H₆⁵⁺ as a regular hexagon, lowest π state: a two-sided bound from Temple's inequality, with the next level bounded by Sturmians

An electron moves around these fixed nuclei, with positions (x, y, z) in bohr:
  1: charge 1 at (2, 0, 0)
  2: charge 1 at (1, 1.73, 0)
  3: charge 1 at (−1, 1.73, 0)
  4: charge 1 at (−2, 0, 0)
  5: charge 1 at (−1, −1.73, 0)
  6: charge 1 at (1, −1.73, 0)
E is the lowest level that is odd in z. In atomic units, without the constant repulsion between the nuclei, H = −∇²/2 + V, where V is the sum over the nuclei of −(charge)/(distance from the nucleus). The lowest such state is χ = z times a positive function, as it has no nodes beyond those that its symmetry forces. Since ∇²χ = 0, ∇²(χf) = χΔf, where Δf = ∇²f + 2∇χ·∇f/χ.
A variational calculation with many Gaussians gives an estimate of E, which turns out to be a little above the upper bound proved here. It guides the search, but the proof does not rely on it. The task is to bound E from both sides, without a basis set. Proved bounds are rounded outwards at each step, and the window comes from the printed bounds.

Let E₁ be the next level among states that are odd in z and even in x and y, as the lowest one is. On these states (H − E)(H − E₁) ≥ 0, as no level lies between. For a trial state with mean ⟨H⟩ < E₁ and variance σ² = ⟨H²⟩ − ⟨H⟩², that gives
  ⟨H⟩ − σ²/(E₁ − ⟨H⟩) ≤ E ≤ ⟨H⟩ (Temple's inequality).
E₁ may be replaced by a proved lower bound that is still above ⟨H⟩, but not by a variational estimate, which is too high. So first bound E₁ from below.

Let T = (k² − ∇²)/2. By the Birman–Schwinger principle, H has as many levels below −k²/2 as −kT⁻¹V has eigenvalues above k. For one nucleus of charge Z, that operator's eigenvalues are Z/n, and its eigenfunctions are the Sturmians of shell n, which are hydrogen-like orbitals that all have the exponent k. Keep the shells n ≤ N on each nucleus, and raise its other eigenvalues to Z/(N + 1). In the inner product ⟨f|T|g⟩, that gives
  −kT⁻¹V ≤ C + F,
where the number C is the sum of Z/(N + 1) over the nuclei, and F is the sum of Z(1/n − 1/(N + 1)) times the projection on each shell that is kept. F has finite rank, so its eigenvalues are those of a small matrix of the Sturmians' overlaps. These are polynomials times exponentials, such as (1 + kR) exp(−kR) for two 1s Sturmians a distance R apart. If C plus F's second largest eigenvalue on these states is at most k, then E₁ ≥ −k²/2. Here are the smallest such k, rounded up, as shells are added:
  N | size of the matrix | C | k | F's two largest eigenvalues | −k²/2, rounded down
  2 | 2 | 2.000 | 2.14 | 0.226, 0.139 | −2.29
  3 | 7 | 1.500 | 1.75 | 0.503, 0.246 | −1.54
At k = 1.75, the condition was verified in interval arithmetic, which proves E₁ ≥ −1.54.

Terms that are alike share a coefficient, and are written as sums:
  Σ is over all the nuclei
  Σ_K is over the pairs (1, 2), (1, 6), (2, 3), (3, 4), (4, 5) and (5, 6), 2.0 apart
  Σ_L is over the pairs (1, 4), (2, 5) and (3, 6), 4.0 apart
Inside a sum, a is the electron's distance from the first nucleus and b from the second. So |∇a| = 1 and Δa = 4/a, and c = ∇a·∇b is the cosine of the angle between the directions to the two nuclei. Also r² = x² + y² + z².

Now take ψ = χP, with P a combination of Slater-like functions, so that Hψ = χ(VP − ΔP/2). The variance is the mean square of Hψ/ψ − ⟨H⟩, the deviation of the local energy. The tables of regions show where that is large, but do not steer the search. Each round scans a fixed list of functions, with exponents and constants sized from the variational calculation, skipping any that are nearly combinations of those in use. Of the candidates that do not raise ⟨H⟩ too far, it keeps the one that gives the least σ². The others shown are sampled afterwards, favouring a low σ² or ⟨H⟩ but leaving out near-ties with the one kept. These rounds are only computed, and the last state is then treated rigorously.

Using the computed E, draw an exponent at random near 0.9√(−2E), and round it. Start with equal orbitals on all the nuclei, P = Σ(exp(−1.7a)).
Then ⟨H⟩ ≈ −1.5112 and σ² ≈ 0.64. As ⟨H⟩ is above −1.54, this gives no lower bound yet.

Round 1. The variance comes from these regions:
  region | probability | share of σ² | mean deviation there
  within 0.5 of a nucleus | 2% | 51% | 3.7
  in between | 96% | 48% | −0.1
  over 3 from every nucleus | 2% | 1% | −0.39
Some of the candidates have these Laplacians:
  f = Σ_L(exp(−0.34a − 1.36b) + exp(−1.36a − 0.34b)), Δf = Σ_L((−1.36/a − 5.44/b + 0.1156(17 + 8c)) exp(−0.34a − 1.36b) + (−5.44/a − 1.36/b + 0.1156(17 + 8c)) exp(−1.36a − 0.34b)).
  f = Σ_K(exp(−0.85a − 0.85b)), Δf = Σ_K((−3.4/a − 3.4/b + 1.445(1 + c)) exp(−0.85a − 0.85b)).
  f = Σ_L((a + b) exp(−0.85a − 0.85b)), Δf = Σ_L((4/a − 3.4(a + b)/a + 4/b − 3.4(a + b)/b − 3.4(1 + c) + 1.445(1 + c)(a + b)) exp(−0.85a − 0.85b)).
  f = Σ_K(ab exp(−0.85a − 0.85b)), Δf = Σ_K((4a/b + 4b/a − 1.7a(3 + c) − 1.7b(3 + c) + 2c + 1.445ab(1 + c)) exp(−0.85a − 0.85b)).
  f = Σ_L(exp(−0.85a − 0.85b)), Δf = Σ_L((−3.4/a − 3.4/b + 1.445(1 + c)) exp(−0.85a − 0.85b)).
With the coefficients that minimize σ² for each of the 55 candidates, the results include:
  function | its coefficient | ⟨H⟩ | σ²
  Σ_L(exp(−0.34a − 1.36b) + exp(−1.36a − 0.34b)) | −5.6 | −1.7261 | 0.0110
  Σ_K(exp(−0.85a − 0.85b)) | −5.8 | −1.6827 | 0.0774
  Σ_L((a + b) exp(−0.85a − 0.85b)) | 8.9 | −1.7237 | 0.00941
  Σ_K(ab exp(−0.85a − 0.85b)) | 0.75 | −1.6499 | 0.0566
  Σ_L(exp(−0.85a − 0.85b)) | 63 | −1.7216 | 0.0142
Keep Σ_L((a + b) exp(−0.85a − 0.85b)). Rounded, P = Σ(exp(−1.7a)) + 9 Σ_L((a + b) exp(−0.85a − 0.85b)).
Then ⟨H⟩ ≈ −1.724 and σ² ≈ 0.0094. Temple's correction is about 0.0094/0.18 ≈ 0.052.

Round 2. The variance comes from these regions:
  region | probability | share of σ² | mean deviation there
  within 0.5 of a nucleus | under 0.5% | 6% | 0.30
  in between | 91% | 75% | −0.01
  over 3 from every nucleus | 9% | 19% | 0.14
Some of the candidates have these Laplacians:
  f = Σ_L((a − b)² exp(−0.85a − 0.85b)), Δf = Σ_L((8(a − b)/a − 3.4(a − b)²/a − 8(a − b)/b − 3.4(a − b)²/b + 4(1 − c) + 1.445(1 + c)(a − b)²) exp(−0.85a − 0.85b)).
  f = exp(−1.7√(10 + r²)), Δf = (2.89r²/(10 + r²) + 1.7r²/((10 + r²)√(10 + r²)) − 8.5/√(10 + r²)) exp(−1.7√(10 + r²)).
  f = Σ_K(exp(−0.34a − 1.36b) + exp(−1.36a − 0.34b)), Δf = Σ_K((−1.36/a − 5.44/b + 0.1156(17 + 8c)) exp(−0.34a − 1.36b) + (−5.44/a − 1.36/b + 0.1156(17 + 8c)) exp(−1.36a − 0.34b)).
  f = z² exp(−1.7√(10 + r²))/(10 + r²), Δf = (6/(10 + r²) − 15.3z²/((10 + r²)√(10 + r²)) − 18z²/(10 + r²)² + 2.89r²z²/(10 + r²)² + 8.5r²z²/((10 + r²)²√(10 + r²)) + 8r²z²/(10 + r²)³) exp(−1.7√(10 + r²)).
With the coefficients that minimize σ² for each of the 54 candidates, the results include:
  function | its coefficient | ⟨H⟩ | σ²
  Σ_L(exp(−0.34a − 1.36b) + exp(−1.36a − 0.34b)) | −6.7 | −1.7312 | 0.00184
  Σ_L((a − b)² exp(−0.85a − 0.85b)) | −7.6 | −1.7247 | 0.00720
  exp(−1.7√(10 + r²)) | −300000 | −1.7280 | 0.00366
  Σ_K(exp(−0.34a − 1.36b) + exp(−1.36a − 0.34b)) | −1.4 | −1.7286 | 0.00377
  z² exp(−1.7√(10 + r²))/(10 + r²) | −710 | −1.7312 | 0.00230
Keep Σ_L(exp(−0.34a − 1.36b) + exp(−1.36a − 0.34b)). Rounded, P = Σ(exp(−1.7a)) − 2 Σ_L((a + b) exp(−0.85a − 0.85b)) − 6.7 Σ_L(exp(−0.34a − 1.36b) + exp(−1.36a − 0.34b)).
Then ⟨H⟩ ≈ −1.7313 and σ² ≈ 0.0019. Temple's correction is about 0.0019/0.19 ≈ 0.010.

Round 3. The variance comes from these regions:
  region | probability | share of σ² | mean deviation there
  within 0.5 of a nucleus | under 0.5% | 17% | 0.23
  in between | 94% | 71% | −0.005
  over 3 from every nucleus | 6% | 12% | 0.06
Some of the candidates have these Laplacians:
  f = Σ_K((a² − b²) exp(−3a) + (b² − a²) exp(−3b)), Δf = Σ_K((−24a + 12b²/a + 9a² − 9b² + 12bc) exp(−3a) + (12a²/b − 24b − 9a² + 12ac + 9b²) exp(−3b)).
  f = Σ_K(ab exp(−3a − 3b)), Δf = Σ_K((4a/b + 4b/a − 6a(3 + c) − 6b(3 + c) + 2c + 18ab(1 + c)) exp(−3a − 3b)).
With the coefficients that minimize σ² for each of the 53 candidates, the results include:
  function | its coefficient | ⟨H⟩ | σ²
  Σ_K(exp(−0.34a − 1.36b) + exp(−1.36a − 0.34b)) | −0.48 | −1.73155 | 0.00133
  Σ_K((a² − b²) exp(−3a) + (b² − a²) exp(−3b)) | −0.045 | −1.73153 | 0.00152
  Σ_L(exp(−0.85a − 0.85b)) | no gain (meaning under about 1%)
  Σ_L(exp(−1.7b)/(2 + a) + exp(−1.7a)/(2 + b)) | −26 | −1.73217 | 4.51×10⁻⁴
  Σ_K(ab exp(−3a − 3b)) | no gain
Keep Σ_L(exp(−1.7b)/(2 + a) + exp(−1.7a)/(2 + b)). Rounded, P = Σ(exp(−1.7a)) + 2 Σ_L((a + b) exp(−0.85a − 0.85b)) + 18.4 Σ_L(exp(−0.34a − 1.36b) + exp(−1.36a − 0.34b)) − 26 Σ_L(exp(−1.7b)/(2 + a) + exp(−1.7a)/(2 + b)).
Then ⟨H⟩ ≈ −1.7322 and σ² ≈ 4.5×10⁻⁴. Temple's correction is about 4.5×10⁻⁴/0.19 ≈ 0.0024.

Round 4. The variance comes from these regions:
  region | probability | share of σ² | mean deviation there
  within 0.5 of a nucleus | under 0.5% | 18% | −0.01
  in between | 94% | 66% | −0.002
  over 3 from every nucleus | 6% | 16% | 0.032
Some of the candidates have these Laplacians:
  f = exp(−3√(3 + r²)), Δf = (9r²/(3 + r²) + 3r²/((3 + r²)√(3 + r²)) − 15/√(3 + r²)) exp(−3√(3 + r²)).
  f = Σ_L((a² − b²) exp(−6a) + (b² − a²) exp(−6b)), Δf = Σ_L((−48a + 24b²/a + 36a² − 36b² + 24bc) exp(−6a) + (24a²/b − 48b − 36a² + 24ac + 36b²) exp(−6b)).
  f = Σ_L((a + b)² exp(−0.85a − 0.85b)), Δf = Σ_L((8(a + b)/a − 3.4(a + b)²/a + 8(a + b)/b − 3.4(a + b)²/b + 4(1 + c) − 6.8(1 + c)(a + b) + 1.445(1 + c)(a + b)²) exp(−0.85a − 0.85b)).
  f = Σ(a exp(−1.7a)), Δf = Σ((4/a − 10.2 + 2.89a) exp(−1.7a)).
  f = Σ_L((a² − b²) exp(−3a) + (b² − a²) exp(−3b)), Δf = Σ_L((−24a + 12b²/a + 9a² − 9b² + 12bc) exp(−3a) + (12a²/b − 24b − 9a² + 12ac + 9b²) exp(−3b)).
With the coefficients that minimize σ² for each of the 50 candidates, the results include:
  function | its coefficient | ⟨H⟩ | σ²
  exp(−3√(3 + r²)) | 13 | −1.73220 | 4.11×10⁻⁴
  Σ_L((a² − b²) exp(−6a) + (b² − a²) exp(−6b)) | −0.0087 | −1.73221 | 3.44×10⁻⁴
  Σ_L((a + b)² exp(−0.85a − 0.85b)) | −0.12 | −1.73238 | 2.07×10⁻⁴
  Σ(a exp(−1.7a)) | −0.17 | −1.73237 | 1.75×10⁻⁴
  Σ_L((a² − b²) exp(−3a) + (b² − a²) exp(−3b)) | −0.022 | −1.73230 | 1.94×10⁻⁴
Keep Σ(a exp(−1.7a)). Rounded, P = Σ(exp(−1.7a)) + 0.2 Σ_L((a + b) exp(−0.85a − 0.85b)) + 6.4 Σ_L(exp(−0.34a − 1.36b) + exp(−1.36a − 0.34b)) − 13.7 Σ_L(exp(−1.7b)/(2 + a) + exp(−1.7a)/(2 + b)) − 0.17 Σ(a exp(−1.7a)).
Then ⟨H⟩ ≈ −1.73237 and σ² ≈ 1.8×10⁻⁴. Temple's correction is about 1.8×10⁻⁴/0.19 ≈ 9.5×10⁻⁴.

Round 5. The variance comes from these regions:
  region | probability | share of σ² | mean deviation there
  within 0.5 of a nucleus | under 0.5% | 16% | −0.02
  in between | 94% | 82% | within ±0.0005
  over 3 from every nucleus | 6% | 2% | 0.003
Some of the candidates have these Laplacians:
  f = z² exp(−1.7√(3 + r²))/(3 + r²), Δf = (6/(3 + r²) − 15.3z²/((3 + r²)√(3 + r²)) − 18z²/(3 + r²)² + 2.89r²z²/(3 + r²)² + 8.5r²z²/((3 + r²)²√(3 + r²)) + 8r²z²/(3 + r²)³) exp(−1.7√(3 + r²)).
  f = Σ_K((a − b)² exp(−0.85a − 0.85b)), Δf = Σ_K((8(a − b)/a − 3.4(a − b)²/a − 8(a − b)/b − 3.4(a − b)²/b + 4(1 − c) + 1.445(1 + c)(a − b)²) exp(−0.85a − 0.85b)).
  f = Σ(a exp(−3a)), Δf = Σ((4/a − 18 + 9a) exp(−3a)).
  f = Σ(exp(−3a)), Δf = Σ((9 − 12/a) exp(−3a)).
With the coefficients that minimize σ² for each of the 48 candidates, the results include:
  function | its coefficient | ⟨H⟩ | σ²
  z² exp(−1.7√(3 + r²))/(3 + r²) | −0.33 | −1.732365 | 1.69×10⁻⁴
  Σ_K((a − b)² exp(−0.85a − 0.85b)) | −0.060 | −1.732371 | 8.23×10⁻⁵
  Σ(a exp(−3a)) | −0.080 | −1.732386 | 1.15×10⁻⁴
  Σ(exp(−3a)) | 0.074 | −1.732386 | 1.15×10⁻⁴
  Σ_K(exp(−0.85a − 0.85b)) | 0.13 | −1.732357 | 1.39×10⁻⁴
Keep Σ_K((a − b)² exp(−0.85a − 0.85b)). Rounded, P = Σ(exp(−1.7a)) + 0.25 Σ_L((a + b) exp(−0.85a − 0.85b)) + 5.4 Σ_L(exp(−0.34a − 1.36b) + exp(−1.36a − 0.34b)) − 11.87 Σ_L(exp(−1.7b)/(2 + a) + exp(−1.7a)/(2 + b)) − 0.16 Σ(a exp(−1.7a)) − 0.06 Σ_K((a − b)² exp(−0.85a − 0.85b)).
Then ⟨H⟩ ≈ −1.73237 and σ² ≈ 8.3×10⁻⁵. Temple's correction is about 8.3×10⁻⁵/0.19 ≈ 4.4×10⁻⁴.
One more round finds a smaller σ², but it is below the search's preset floor on σ², so that state is not kept, and the search stops.

For the last state kept, integration with interval arithmetic on boxes, with separate bounds at the nuclei and far away, gives −1.732407 ≤ ⟨H⟩ ≤ −1.732338 and σ² ≤ 8.38×10⁻⁵. Temple's correction is at most 8.38×10⁻⁵/0.192 ≤ 4.37×10⁻⁴, which proves −1.732844 ≤ E ≤ −1.732338, a window of 5.1×10⁻⁴.